An image state outside a dielectric in a pressing field

The image charge is 0.5, and its plane lies β = 3 behind the wall, so v = 0.125/(z + 3). In atomic units H = −½ d²/dz² + V on the continuum z > 0, with a hard wall at 0 and V = −v + 0.0001z. Enclose E, the second level.

Bounds are rounded outwards (lower ones down, upper ones up), and coefficients so as to lower each tangent and raise the parabola. Gaps and percentages come from the printed numbers.

Near 0, v ≈ 1/24 − (1/72)z, and far out v ≈ 0.125/z − 0.375/z². Since V ≥ −0.125/z, the Coulomb level with one node, n = 2, gives E ≥ −0.125²/(2·2²) = −1/512. V is convex in 1/z, so it lies above its tangent at z = 25, 0.004521 − 0.1622/z. Hence E ≥ 0.004521 − 0.1622²/(2·2²) ≥ 0.001232. V is concave in z², so it lies below the parabola −0.001837 + 0.00000185z² that touches at z = 43. Its frequency is ω = √0.0000037, so E ≤ −0.001837 + 3.5ω ≤ 0.004896.

Some values, each from the unrounded v:
z | z·v | V | tangent | parabola
1 | 0.0313 | −0.0312 | −0.158 | −0.00184
4 | 0.0714 | −0.0175 | −0.0360 | −0.00181
9 | 0.0938 | −0.00952 | −0.0135 | −0.00169
20 | 0.109 | −0.00343 | −0.00359 | −0.00110
30 | 0.114 | −7.88e-4 | −8.86e-4 | −1.72e-4
40 | 0.116 | 0.00109 | 4.66e-4 | 0.00112
60 | 0.119 | 0.00402 | 0.00182 | 0.00482
90 | 0.121 | 0.00766 | 0.00272 | 0.0131
200 | 0.123 | 0.0194 | 0.00371 | 0.0722

Temple's E ≥ ⟨H⟩ − variance/(ρ − ⟨H⟩) needs a floor ρ under all but two levels. The tangent at z = 37, with n = 3, gives 0.007165 − 0.2439²/(2·3²) ≥ 0.00386. Counting nodes in a staircase below V gives ρ = 0.00632.

Lehmann's and Ritz's bounds from z (1 + αz)exp(−αz), with a geometric sequence of α chosen afresh in each row. The moments (uncertified) are Ritz's, and the variance is that of the mixture with the highest Temple bound. Gaps are relative to the last ⟨v⟩.
functions | first α | ratio | ⟨z⟩ | ⟨v⟩ | variance | lower | upper | gap/⟨v⟩ | seconds, given the α
2 | 0.089 | 1.2 | 39.5 | 0.00411 | 4.7e-7 | 0.00302 | 0.00318 | 0.038 | 0.02
3 | 0.064 | 1.2 | 38.9 | 0.00405 | 4.1e-7 | 0.003076 | 0.003139 | 0.015 | 0.02
4 | 0.1 | 1.3 | 37.8 | 0.00418 | 6.5e-8 | 0.003091 | 0.003111 | 0.0047 | 0.02
6 | 0.09 | 1.2 | 37.1 | 0.00422 | 6.3e-9 | 0.0030969 | 0.0030986 | 4.0e-4 | 0.03
9 | 0.1 | 1.2 | 37.1 | 0.00422 | 2.2e-10 | 0.003098329 | 0.003098382 | 1.3e-5 | 0.04
13 | 0.05 | 1.2 | 37.1 | 0.00422 | 7.7e-12 | 0.0030983725 | 0.0030983748 | 5.5e-7 | 0.06

So 0.0030983725 ≤ E ≤ 0.0030983748. Half of the variance comes from z < 40 with two functions, and from z < 77 with 13. Relative to ⟨v⟩, the earlier lower bounds fall short of the best upper one by 120% (Coulomb) and 44% (tangent).

Some low levels:
level | tangent | parabola | lower | upper
1 | −0.003699 | −0.00067 | −0.0025173 | −0.0025172
2 | 0.001232 | 0.004896 | 0.0030983 | 0.0030984
3 | 0.00386 | 0.008215 | 0.0064237 | 0.0064241
4 | 0.0058 | 0.010881 | 0.0090581 | 0.0090598